Temple's bound for H₅⁴⁺ as an uneven chain

Nuclei 1–5, each of charge 1, are fixed on the z axis at 0, 1.2, 3.6, 5.4 and 7.2. An electron in ℝ³, at distances r₁, …, r₅ from them, has H = −½Δ − 1/r₁ − … − 1/r₅ in atomic units. We enclose its ground energy E from a trial function's mean ⟨H⟩ and variance σ².

Bounds are rounded outwards (lower ones down, upper ones up), and gaps come from the printed numbers. Each basis's ⟨H⟩ and Eckart's numerator are rounded up, and ρ and Eckart's denominator down.

The point group is C∞v, and no two sites are equivalent. The distances, which the sums use unrounded, are
site | to 1 | to 2 | to 3 | to 4 | to 5 | others' charge/distance, summed | ⟨H⟩ in its 1s orbital
1 | 0 | 1.2 | 3.6 | 5.4 | 7.2 | 1.44 | −1.77
2 | 1.2 | 0 | 2.4 | 4.2 | 6 | 1.65 | −1.98
3 | 3.6 | 2.4 | 0 | 1.8 | 3.6 | 1.53 | −1.97
4 | 5.4 | 4.2 | 1.8 | 0 | 1.8 | 1.53 | −1.95
5 | 7.2 | 6 | 3.6 | 1.8 | 0 | 1.14 | −1.60

The ground state has no node, so the group leaves it unchanged, and all trial functions below are invariant too. If ρ is at most the next level of that symmetry, then ⟨(H−E)(H−ρ)⟩ ≥ 0, so E ≥ ⟨H⟩ − σ²/(ρ − ⟨H⟩) once ⟨H⟩ < ρ. Birman–Schwinger with N Sturmian shells on each of the 5 sites and a bounded tail certifies these floors under the first three such levels:
N | lowest | second | third | time
2 | −3.16 | −2.94 | −2.78 | 30 ms
4 | −2.39 | −2.25 | −1.95 | 30 ms
6 | −2.22 | −2.11 | −1.78 | 30 ms
8 | −2.18 | −2.07 | −1.74 | 60 ms
12 | −2.16 | −2.05 | −1.72 | 0.2 s
20 | −2.154 | −2.041 | −1.707 | 2.0 s
So take ρ = −2.05.

As a first trial function u, add up
−e^(−0.15r₁²) + 6e^(−1.2r₁²);
2e^(−0.15r₂²) + 10e^(−1.2r₂²);
e^(−0.15r₃²) + 9e^(−1.2r₃²);
e^(−0.15r₄²) + 7e^(−1.2r₄²);
2e^(−1.2r₅²).
With T = −½Δ and V = T − H, normalized u has ⟨T⟩ = 0.7744, ⟨V⟩ = 2.8550, ‖Tu‖² = 1.815, 2⟨Tu,Vu⟩ = 6.343 and ⟨V²⟩ = 9.631. So ⟨H⟩ is in [−2.0806, −2.0805] and σ² = ‖Hu‖² − ⟨H⟩² ≈ 1.815 − 6.343 + 9.631 − 4.329, from unrounded integrals, is at most 0.774, which gives E ≥ −2.0806 − 0.774/0.0305 ≥ −27.5.

Now give each site Gaussians with exponents 0.03×2.5ʲ, j = 0–31 for s, 1–10 for p, 1–6 for d and 2–4 for f, and keep their combinations of that symmetry; the interval integrals take 9.3 s. Temple uses the Ritz vector, and Lehmann's bound is Temple's maximized over the basis, which grows in j or in angular momentum, whichever gives the smaller σ². The split is the percentage of σ² within 0.1 of a site, from 0.1 to 1, and beyond 1 (uncertified).
basis | size | ⟨H⟩ | σ² ≤ | split | Temple | Lehmann | its gap/(−E)
s, j≤3 | 20 | −2.083 | 0.507 | 36/54/10 | −17.45 | −17.05 | 696%
s, j≤6 | 35 | −2.148 | 0.306 | 83/16/1 | −5.28 | −4.95 | 130%
s, j≤10 | 55 | −2.149 | 0.0682 | 83/14/3 | −2.84 | −2.79 | 30%
s, j≤15 | 80 | −2.149 | 0.0178 | 35/53/12 | −2.33 | −2.31 | 7.5%
sp, j≤15 | 130 | −2.1515 | 0.00855 | 72/19/9 | −2.236 | −2.230 | 3.6%
sp, j≤20 | 155 | −2.1515 | 0.00313 | 23/53/24 | −2.183 | −2.178 | 1.2%
spd, j≤20 | 185 | −2.15183 | 0.000644 | 95/4/1 | −2.1582 | −2.1580 | 0.29%
spd, j≤25 | 210 | −2.151833 | 0.000103 | 67/23/10 | −2.15285 | −2.15270 | 0.040%
spd, j≤31 | 240 | −2.151833 | 4.42×10⁻⁵ | 23/54/23 | −2.15227 | −2.15214 | 0.014%
spdf, j≤31 | 255 | −2.151833 | 3.96×10⁻⁵ | 22/58/20 | −2.15223 | −2.15211 | 0.013%
In the last row Temple's bound is 3.96×10⁻⁵/0.102 ≈ 0.00039 under ⟨H⟩, and beats the Sturmian floor −2.154.

Raising the top exponent from 2.7×10⁶ to 2.7×10⁸ divides σ² by 6.3 and lifts Temple's bound by 0.0054, while the unrounded ⟨H⟩ moves by less than 10⁻⁹. A missing cusp costs variance in proportion to (charge × ψ)² at the site. The best ψ has |ψ| = 0.31 at {1}, |ψ| = 0.45 at {2}, |ψ| = 0.39 at {3}, |ψ| = 0.31 at {4} and |ψ| = 0.091 at {5}, which, counting every site, predicts shares of 17%, 37%, 27%, 17% and 2% (rounded to total 100%); within 0.1 of the sites, the row spd, j≤20 has 18%, 37%, 27%, 17% and 1%.

Leaving out some of the 255 functions moves the two unrounded bounds as follows:
left out | ⟨H⟩ rises by | Lehmann falls by
j>10 | 7.6×10⁻⁶ | 0.53
exponents up to 0.075 | 1.6×10⁻⁶ | 3.3×10⁻⁵
p | 0.00038 | 0.021
d | 9.6×10⁻⁵ | 0.0090
f | 3.4×10⁻⁷ | 2.9×10⁻⁵
those on {1} | 0.0041 | 0.0093
those on {2} | 0.010 | 0.018
those on {3} | 0.013 | 0.067
those on {4} | 0.0076 | 0.0085
those on {5} | 0.00069 | 0.0038

The second level's floor from N = 4, −2.25, is under E itself and can't serve as ρ. With ρ = −2.11 from N = 6, Temple's last gap would be 0.00095 in place of 0.00039. Lehmann's method with two levels under ρ = −1.71 gives E ≥ −2.15190. Its floor for the second level of this symmetry, with the second Ritz value, puts that level in [−2.038382, −2.038293], which is [0.11345, 0.11361] above E. By Eckart's inequality, at most (⟨H⟩ − E)/(ρ − E) ≤ 6.7×10⁻⁵/0.101 ≤ 0.00067 of the last Ritz vector's squared norm lies outside the true state. Altogether −2.1519 ≤ E ≤ −2.151833.